Exactly solvable pieces for the spin-1 Heisenberg model on the simple cubic lattice with third-neighbour bonds, J = (1, 1)

Spins 1 sit on the infinite simple cubic lattice with third-neighbour bonds. Its 3D cell has one site (A), and A(1,0,0) is A shifted by (1,0,0) cells. Each cell's seven bonds form two symmetry classes:
class 1, J₁ = 1: A–A(1,0,0), A–A(0,1,0), A–A(0,0,1) (first neighbours, making a connected net)
class 2, J₂ = 1: A–A(1,1,1), A–A(1,1,−1), A–A(1,−1,1), A–A(1,−1,−1) (third neighbours, making separate nets)
H = Σ J Sᵢ·Sⱼ counts each bond once, with ħ = 1. Bound the ground-state energy per site, e.

Decimal bounds are rounded outwards (lower ones down, upper ones up). Gaps and percentages come from the printed numbers.

Let cₖ be the mean of ⟨S·S⟩ over class k. The classes have 3 and 4 bonds per site, so e = 3c₁ + 4c₂. An operator inequality on a small piece, averaged over its symmetry copies, constrains c₁ and c₂ in any state. Minimizing e under such constraints gives a lower bound. A piece's sites are numbered as listed, and a sum of spins shares its letter with its quantum number.

Single bonds allow −2 ≤ c₁, c₂ ≤ 1, so e ≥ −14, with the optimum c = (−2, −2).

Stars.
(a) On the 14-arm star {A, A(1,0,0), A(−1,0,0), A(0,1,0), A(0,−1,0), A(0,0,1), A(0,0,−1), A(1,1,1), A(1,1,−1), A(1,−1,1), A(1,−1,−1), A(−1,1,1), A(−1,1,−1), A(−1,−1,1), A(−1,−1,−1)}, K = S₂+…+S₁₅ and T = S₁+K give S₁·K = (1/2)T(T+1) − (1/2)K(K+1) − 1, with minimum −15 at (K, T) = (14, 13) (next −14 at (13, 12), then −13 at (12, 11)). Its six class-1 and eight class-2 bonds give 6c₁ + 8c₂ ≥ −15, which the last optimum's −28 violates.
By (a), e = (1/2)(6c₁ + 8c₂) ≥ −15/2, now at c = (−1, −9/8).

Complete multipartite pieces.
(b) On the complete bipartite graph of 2 + 5 sites {A, A(2,0,0), A(1,0,0), A(1,1,1), A(1,1,−1), A(1,−1,1), A(1,−1,−1)}, K = S₁+S₂, L = S₃+…+S₇ and T = K+L give K·L = (1/2)T(T+1) − (1/2)L(L+1) − (1/2)K(K+1), with minimum −12 at (K, L, T) = (2, 5, 3) (next −10 at (2, 4, 2)). Its bonds 1–3, 2–3 (class 1) and 1–4, 1–5, 1–6, 1–7, 2–4, 2–5, 2–6, 2–7 (class 2) give 2c₁ + 8c₂ ≥ −12, which the last optimum's −11 satisfies.
They gain nothing, as c = (−1, −9/8) still satisfies all 12 inequalities kept for these pieces. The others aren't listed here.

Trial states give upper bounds.
Put A up, reversing with each step along the first, second or third axis. Then 3 of 3 and 4 of 4 bonds are antiparallel, so c = (−1, −1) and e ≤ −7.
On each antiparallel bond, with i up and j down, now apply exp(−2iθ SˣᵢSʸⱼ), and write s = sin θ, u = cos θ. These gates commute, and a partner of spin S shortens a site's mean spin by u^(2S). Summing 2S over a site's partners gives m = 28. With g = uᵐ⁻¹, a gated bond's ⟨S·S⟩ is multiplied by gᵢgⱼ + s(gᵢ + gⱼ):
  c₁ = −u⁵⁴ − 2su²⁷
  c₂ = −u⁵⁴ − 2su²⁷
At s = 0.04, c ≈ (−1.03598, −1.03598) and e ≤ −7.2518.

Each row keeps the pieces above it, except in the last column. Gaps run from the exact fractions above to the −7.2518 of the gated state, relative to its magnitude.
pieces added | inequalities kept for these pieces (the strongest for each left side) | e ≥ | gap | e ≥ from these and single bonds
single bonds | 4 | −14.0000 | 93% | −14.0000
stars | 6 | −7.5000 | 3.4% | −7.5000
complete multipartite pieces | 12 | −7.5000 | 3.4% | −8.2858
The last column also rests on:
  8c₁ + 4c₂ ≥ −14, from equal weights on the complete bipartite graph of 2 + 6 sites {A, A(1,1,0), A(1,0,0), A(0,1,0), A(0,0,1), A(0,0,−1), A(1,1,1), A(1,1,−1)}
  for complete multipartite pieces, e = (5/14)(2c₁ + 8c₂) + (2/7)(8c₁ + 4c₂) ≥ −30/7 − 4 = −58/7
Of the inequalities kept in all rows together, 15 aren't printed above, as no bound in the table needs them.

So −7.5000 ≤ e ≤ −7.2518. With e ≤ −7.2518, single bonds and the lettered inequalities force c₁ ≤ −0.625; −1.344 ≤ c₂ ≤ −0.312.

Varying J₂ alone also uses:
  6c₁ ≥ −7, from equal weights on the six-arm star {A, A(1,0,0), A(−1,0,0), A(0,1,0), A(0,−1,0), A(0,0,1), A(0,0,−1)}
  8c₂ ≥ −9, from equal weights on the eight-arm star {A, A(1,1,1), A(1,1,−1), A(1,−1,1), A(1,−1,−1), A(−1,1,1), A(−1,1,−1), A(−1,−1,1), A(−1,−1,−1)}
The bound is then a broken line:
J₂ | optimal c | e ≥
0 to 1 | (−7/6, −1) | −7/2 − 4J₂
1 to 2 | (−1, −9/8) | −3 − (9/2)J₂